Temple and Schur bounds for Ni₄ as a cubane

All 4 sites are Ni²⁺ (s = 1). H = Σ J Sᵢ·Sⱼ over 6 bonds (model values, cm⁻¹):
J = 25 on 2–3
J = 20 on 1–2, 1–3
J = 14 on 2–4
J = 12 on 1–4, 3–4
Bound E(S), the lowest energy of total spin S, and find the ground state's spin.

Bounds are rounded outwards (lower ones down, upper ones up), and the squared elements w and the terms of Schur's sum are rounded up. Errors and differences come from the printed numbers.

With S(…) summing spins, H is H₀ = 25 S₂·S₃ + 20 S₁·S(2,3) + 12 S(1,2,3)·S₄ plus V = 2 S₂·S₄. If S(2,3) and S(1,2,3) have spins a and b, H₀ has Kambe's levels ε = 2.5 a(a+1) + 4 b(b+1) + 6 S(S+1) − 82. Also 2 S₂·S₄ ≥ −2×1×(1 + 1) = −4.

By Weyl, a sector's nth level is at least its nth ε − 4; ρ is this bound for n = 2. Its first Kambe state has ⟨H⟩ = η ≥ E, where each bond of V adds J × projection factors × the dot product of the groups it joins. V's squared elements w to other states follow from 6j symbols, and only nonzero ones are listed. Temple gives E ≥ η − Σw/(ρ − η) if η < ρ. The Schur complement gives E ≥ L if L < ρ and Σ w/(ε − 4 − L) ≤ η − L.

S = 0, 3 multiplets: (a, b) = (0, 1) at ε = −74, (1, 1) at −69, (2, 1) at −59.
  η = −74 + 0 = −74, and ρ = −73.
  To (1, 1) at −69: w = 2²×4/3 < 5.3334
  Temple: E ≥ −74 − 5.3334/1 ≥ −79.34, worse than Weyl's −78.
  Schur: L = −75.87 works, as 5.3334/2.87 ≤ 1.8584 ≤ 1.87.

S = 1, 6 multiplets: (a, b) = (1, 0) at ε = −65, (0, 1) at −62, (1, 1) at −57, (2, 1) at −47, …
  η = −65 + 0 = −65, and ρ = −66.
  To (0, 1) at −62: w = 2²×4/9 < 1.778
  To (1, 1) at −57: w = 2²×1/3 < 1.334
  To (2, 1) at −47: w = 2²×5/9 < 2.223
  Temple fails, as η ≥ ρ.
  Schur: L = −67.06 works, as 1.778/1.06 + 1.334/6.06 + 2.223/16.06 ≤ 1.678 + 0.221 + 0.139 = 2.038 ≤ 2.06.

Diagonalization certifies −75.0775 ≤ E(0) ≤ −75.0774. Errors from that upper end, relative to η − E ≈ −74 + 75.0774 = 1.0774, with Schur and Ritz keeping the lowest Kambe states exactly:
  Weyl: ≥ −78 (271%)
  Temple: ≥ −79.34 (396%)
  1 state: ≥ −75.87 (74%), ≤ −74 (100%)
  2 states: ≥ −75.0794 (0.19%), ≤ −75.055 (2.1%)
With the true second level, about −69.1368, in place of ρ, Temple's formula would give −74 − 5.3334/4.8632 ≈ −75.097, an error of 1.8%.

For other spins Weyl gives E(2) ≥ −42 from (0, 1), E(3) ≥ 15 from (1, 2), E(4) ≥ 97 from (2, 3). So S = 0 is lowest, by between −67.06 + 75.0774 = 8.0174 and −65 + 75.0775 = 10.0775 cm⁻¹.